Two equal rooms joined by two doors

The hard box 0 < x < 14, 0 < y < 5 has a thin hard wall at x = 7, open for 0 < y < 1 and 3 < y < 4. Bound the lowest levels of the continuum −∇².

Bounds, including those on the lowest level's shift, are rounded outwards (lower ones down, upper ones up). Gaps and the shift come from the printed numbers.

Without the wall, the first levels are 221π²/4900 = 0.4451 and 74π²/1225 = 0.5962047. With the doors shut, the first is 74π²/1225 = 0.5962047. At energy E, the mode sin qy with q = mπ/5 has κ = √(q² − E), and with unit value at the wall and zero at both ends, its slope drops there by D = 2κ coth 7κ.

Weinstein's method lowers the levels by relaxing ψ = 0 on the wall to the single condition ∫gψ dy = 0. Take g = 5 on (1, 1.25), 5 on (1.25, 2.75), 12 on (2.75, 3), 9 on (4, 4.25) and 2 on (4.25, 5), so that G = ∫g sin qy dy = [5 cos(q) + 7 cos(11q/4) − 12 cos(3q) + 9 cos(4q) − 7 cos(17q/4) − 2 cos(5q)]/q. At E = 0.587:

m | κ | D | G | G²/D ≤
1 | 0.43842i | −12.05 | 12.118 | −12.18
2 | 0.9961 | 1.992 | 1.005 | 0.51
3 | 1.722 | 3.444 | −1.167 | 0.40
4 | 2.3936 | 4.787 | −3.664 | 2.81
5 | 3.0467 | 6.093 | 2.578 | 1.10
6 | 3.691 | 7.382 | −3.844 | 2.01
7 | 4.331 | 8.662 | −1.625 | 0.31
8 | 4.968 | 9.936 | 3.951 | 1.58
9 | 5.603 | 11.21 | −1.347 | 0.17
11 | 6.869 | 13.74 | 1.818 | 0.25

The modes that the table skips have G = 0. The later terms add at most 1.87, for a total of at most −1.17. A negative total means that the constraint removes the one level below E, so λ₁ ≥ 0.587. From above, let ψ solve −∇²ψ = Eψ in each room. Across the doors it is piecewise linear, with 0 at the ends and 1 at 0.5 and 3 at 3.5. Its transform is F = [4 sin(q/2) − 2 sin(q) − 6 sin(3q) + 12 sin(7q/2) − 6 sin(4q)]/q². At E = 0.592:

m | κ | D | F | F²D ≤
1 | 0.44409i | −26.935 | 1.3568 | −49.58
2 | 0.9935 | 1.987 | −1.096 | 2.39
3 | 1.721 | 3.442 | 0.806 | 2.24
4 | 2.3926 | 4.785 | 1.188 | 6.76
5 | 3.046 | 6.092 | −0.811 | 4.01
6 | 3.6906 | 7.381 | 1.000 | 7.39
7 | 4.3304 | 8.661 | 0.570 | 2.82
8 | 4.9673 | 9.935 | −0.649 | 4.19
9 | 5.602 | 11.20 | 0.668 | 5.00
11 | 6.869 | 13.74 | −0.447 | 2.75

The modes that the table skips have F = 0. The later terms add at most 3.60, for a total of at most −8.43. This has the sign of ∫|∇ψ|² − Eψ², so λ₁ ≤ 0.592. With several functions of each kind the sums become matrices, whose negative eigenvalues count the levels. The first row below starts afresh, with a constant g on each piece of wall and a single hat function in each door, and later rows subdivide these, most finely near the wall's tips. Levels that the first row already fixes to within 0.05% are left out.

functions g, ψ | λ₁ | λ₃ | λ₅ | λ₁'s gap/shift | time
2, 2 | 0.5843 to 0.5912 | 1.146 to 1.180 | 1.708 to 1.772 | 96% | 90 ms
9, 5 | 0.5881 to 0.5900 | 1.166 to 1.175 | 1.764 to 1.769 | 26% | 0.1 s
16, 12 | 0.58877 to 0.58923 | 1.169 to 1.172 | 1.766 to 1.768 | 6.4% | 0.2 s
33, 29 | 0.588975 to 0.589011 | 1.170 to 1.171 | 1.766 to 1.767 | 0.50% | 0.4 s

The shift of λ₁ from the shut room is 0.007193 to 0.007230, and the table divides by the first. This shift is also the splitting from the lowest odd state, since that ignores the doors.